Anticommutation bounds for the Kitaev model in a field on a 12-site fragment of the square lattice

With Pauli matrices X, Y, Z on 12 sites, H is the sum of
−2XᵢXⱼ on i–j = 1–3, 4–6, 7–9, 10–11
−YᵢYⱼ on i–j = 2–5, 3–4, 8–11, 10–12
−ZᵢZⱼ on i–j = 2–3, 5–7, 6–8, 9–10
−2Zᵢ on every site
Bound its lowest eigenvalue E₀.

Bounds, including those on the stars' eigenvalues, are rounded outwards (lower ones down, upper ones up). Percentages come from the printed bounds.

The 24 terms alone give E₀ ≥ −16×2 − 8×1 = −40. If strings P anticommute in pairs, (Σ cP)² = Σ c². Split H into such groups, and add up their minima:
  −2X₁X₃ − Y₃Y₄ − 2Z₃ ≥ −3
  −2X₄X₆ − 2Z₆ ≥ −√8
  −2X₇X₉ − 2Z₇ ≥ −√8
  −2X₁₀X₁₁ − Y₁₀Y₁₂ − 2Z₁₀ ≥ −3
  −Y₂Y₅ − 2Z₂ ≥ −√5
  −Y₈Y₁₁ − 2Z₈ ≥ −√5
  the 10 terms left, one by one, ≥ −16
So E₀ ≥ −2×3 − 2×√8 − 2×√5 − 4×1 − 6×2 ≥ −32.129.

Halving some terms between two groups does better:
  −X₁X₃ − 0.5Y₃Y₄ − 2Z₃ ≥ −√5.25
  −X₁X₃ − 2Z₁ ≥ −√5
  −X₄X₆ − 0.5Y₃Y₄ − 2Z₄ ≥ −√5.25
  −X₄X₆ − 2Z₆ ≥ −√5
  −X₇X₉ − 2Z₇ ≥ −√5
  −X₇X₉ − 2Z₉ ≥ −√5
  −X₁₀X₁₁ − 0.5Y₈Y₁₁ − 2Z₁₁ ≥ −√5.25
  −X₁₀X₁₁ − 0.5Y₁₀Y₁₂ − 2Z₁₀ ≥ −√5.25
  −0.5Y₂Y₅ − 2Z₂ ≥ −√4.25
  −0.5Y₂Y₅ − 2Z₅ ≥ −√4.25
  −0.5Y₈Y₁₁ − 2Z₈ ≥ −√4.25
  −0.5Y₁₀Y₁₂ − 2Z₁₂ ≥ −√4.25
  the 4 terms left, one by one, ≥ −4
So E₀ ≥ −4×√5.25 − 4×√5 − 4×√4.25 − 4×1 ≥ −30.356.

Or split H into stars, each with the field on a site and half of each of its bonds. Their lowest eigenvalues are at least −2.237 for {1}, −2.55 for {2,5,8}, −2.739 for {3,10}, −2.292 for {4,11}, −2.693 for {6,7,9} and −2.062 for {12}, so E₀ ≥ −30.09.

From above, take a stabilizer state with Z₁ = Z₂ = Z₃ = Z₄ = Z₅ = Z₆ = Z₇ = Z₈ = Z₉ = Z₁₀ = Z₁₁ = Z₁₂ = +1. Then Z₂Z₃ = Z₂·Z₃ = +1, Z₅Z₇ = Z₅·Z₇ = +1, Z₆Z₈ = Z₆·Z₈ = +1 and Z₉Z₁₀ = Z₉·Z₁₀ = +1. The other 8 terms average 0, as each anticommutes with one of these (X₁X₃ with Z₁, X₄X₆ with Z₄, X₇X₉ with Z₇, X₁₀X₁₁ with Z₁₀, Y₂Y₅ with Z₂, Y₃Y₄ with Z₃, Y₈Y₁₁ with Z₈, Y₁₀Y₁₂ with Z₁₀). So E₀ ≤ −12×2 − 4×1 = −28.

A Lanczos vector on 4096 states certifies E₀ ≤ −29.84210. Relative to that upper bound, the groups are 1.7% off, the stars 0.83% and the stabilizer state 6.2%. A moment bound minimizes ⟨H⟩ requiring only ⟨O†O⟩ ≥ 0, for O in the span of 1 and:
  the 36 single Paulis (106 moments after symmetry): E₀ ≥ −30.327, 1.6% off
  the 24 terms, knowing only which anticommute (Lovász): E₀ ≥ −29.970, 0.43% off
  the terms, with their true products (258 moments): E₀ ≥ −29.877, 0.12% off
  + all strings on a site or bond (840 moments, 0.4 s): E₀ ≥ −29.8423, <0.001% off
  + products of touching terms (1049 moments, 0.6 s): E₀ ≥ −29.8422, <0.001% off

Uncertified means of each type of term:
term | Lovász | last relaxation | a ground state
XX | 0.368 | 0.355 | 0.355
YY | 0.212 | 0.178 | 0.178
ZZ | 0.921 | 0.903 | 0.903
Z | 0.937 | 0.945 | 0.945